Bazley's bounds for two particles on a 3-sphere, with dipolar repulsion

Two spin-½ fermions on the surface of a 3-sphere in ℝ⁴ have H = −½(∇₁² + ∇₂²) + V, with V = 2/r³ along the chord r, for unit radius. E is the lowest level of symmetry ³D°, whose states are functions of r times (x₁y₂ − x₂y₁)(z₁ + z₂) + (x₁z₂ − x₂z₁)(y₁ + y₂).

Bounds are rounded outwards (lower ones down, upper ones up). Gaps come from the printed numbers.

Write the state as f(r) times the free state with orbital momenta 1 and 2. On f, H = 11/2 + K + V, and means ⟨…⟩ have the weight r⁴(4 − r²)^(5/2) on [0, 2]. Here Krᵏ = ¼k(k + 10) rᵏ − k(k + 3) rᵏ⁻², so Kr² = −10 + 6r² and Kr⁴ = −28r² + 14r⁴. ⟨Krᵏ⟩ = 0 and ⟨r⟩ = μ = (8192/2079)/π ≈ 1.254254 give ⟨r⁻³⟩ = (99/128)μ, ⟨r⁻¹⟩ = (11/16)μ, ⟨r²⟩ = 5/3, ⟨r³⟩ = (24/13)μ, ⟨r⁴⟩ = 10/3, ⟨r⁵⟩ = (256/65)μ, ⟨r⁶⟩ = 15/2, ⟨r⁷⟩ = (2048/221)μ, ⟨r⁸⟩ = 55/3, ⟨r⁹⟩ = (98304/4199)μ and ⟨r¹¹⟩ = (262144/4199)μ.

K has eigenfunctions f₀ = 1, f₁ = 1 − (3/5)r² and f₂ = 1 − (7/5)r² + (2/5)r⁴, at 0, 6 and 14, and ⟨f₁²⟩ = ⟨1 − (6/5)r² + (9/25)r⁴⟩ = 1 − 2 + 6/5 = 1/5 and ⟨f₂²⟩ = ⟨1 − (14/5)r² + (69/25)r⁴ − (28/25)r⁶ + (4/25)r⁸⟩ = 1 − 14/3 + 46/5 − 42/5 + 44/15 = 1/15. If P projects on the first n, Schwarz's inequality gives Bazley's V ≥ P(PV⁻¹P)⁻¹P. K plus this smaller operator is an n × n matrix with all other levels untouched, so its levels are lower bounds. V⁻¹ = r³/2 needs
⟨f₀|r³|f₀⟩ = ⟨r³⟩ = (24/13)μ
⟨f₀|r³|f₁⟩ = ⟨r³ − (3/5)r⁵⟩ = (24/13)μ − (768/325)μ = −(168/325)μ
⟨f₁|r³|f₁⟩ = ⟨r³ − (6/5)r⁵ + (9/25)r⁷⟩ = (24/13)μ − (1536/325)μ + (18432/5525)μ = (504/1105)μ
⟨f₀|r³|f₂⟩ = ⟨r³ − (7/5)r⁵ + (2/5)r⁷⟩ = (24/13)μ − (1792/325)μ + (4096/1105)μ = (216/5525)μ
⟨f₁|r³|f₂⟩ = ⟨r³ − 2r⁵ + (31/25)r⁷ − (6/25)r⁹⟩ = (24/13)μ − (512/65)μ + (63488/5525)μ − (589824/104975)μ = −(16632/104975)μ
⟨f₂|r³|f₂⟩ = ⟨r³ − (14/5)r⁵ + (69/25)r⁷ − (28/25)r⁹ + (4/25)r¹¹⟩ = (24/13)μ − (3584/325)μ + (141312/5525)μ − (2752512/104975)μ + (1048576/104975)μ = (264/1615)μ.
Normalized, V⁻¹ ≈ [[1.158, −0.7249, 0.09496], [−0.7249, 1.430, −0.8605], [0.09496, −0.8605, 1.538]], which is inverted before rounding.
n = 1 gives the level 2/((24/13)μ) ≈ 0.864 < 6, so E − 11/2 ≥ 0.863.
For n = 2, inverting and adding K gives [[1.265, 0.641], [0.641, 7.024]], with lowest eigenvalue 4.1445 − √(2.8795² + 0.641²) ≈ 1.195 < 14, so E − 11/2 ≥ 1.194.
For n = 3, inverting and adding K gives [[1.4787, 1.0471, 0.4946], [1.0471, 7.7955, 0.9401], [0.4946, 0.9401, 15.1458]], with lowest eigenvalue 1.301 < 24, so E − 11/2 ≥ 1.301.

From above, ⟨1/r³ − (3/5)/r⟩ = (99/128)μ − (33/80)μ = (231/640)μ and ⟨1/r³ − (6/5)/r + (9/25)r⟩ = (99/128)μ − (33/40)μ + (9/25)μ = (987/3200)μ give the Ritz matrix [[1.940, 2.025], [2.025, 9.869]], with lowest eigenvalue 5.9045 − √(3.9645² + 2.025²) ≈ 1.453. Here are the bounds on E − 11/2, with gaps relative to V's shift of this level, about 1.37.
n | lower | upper | gap
1 | 0.863 | 1.941 | 79%
2 | 1.194 | 1.454 | 19%
4 | 1.338 | 1.377 | 2.8%
8 | 1.3646 | 1.3665 | 0.14%
16 | 1.366073 | 1.366085 | 0.00088%
32 | 1.36608186 | 1.36608254 | 5.0×10⁻⁵%
Inner projections and Rayleigh–Ritz on 16 powers of r, odd ones included (0.12 s), give 1.366082174 ≤ E − 11/2 ≤ 1.366082219. Altogether 6.866082174 ≤ E ≤ 6.866082219.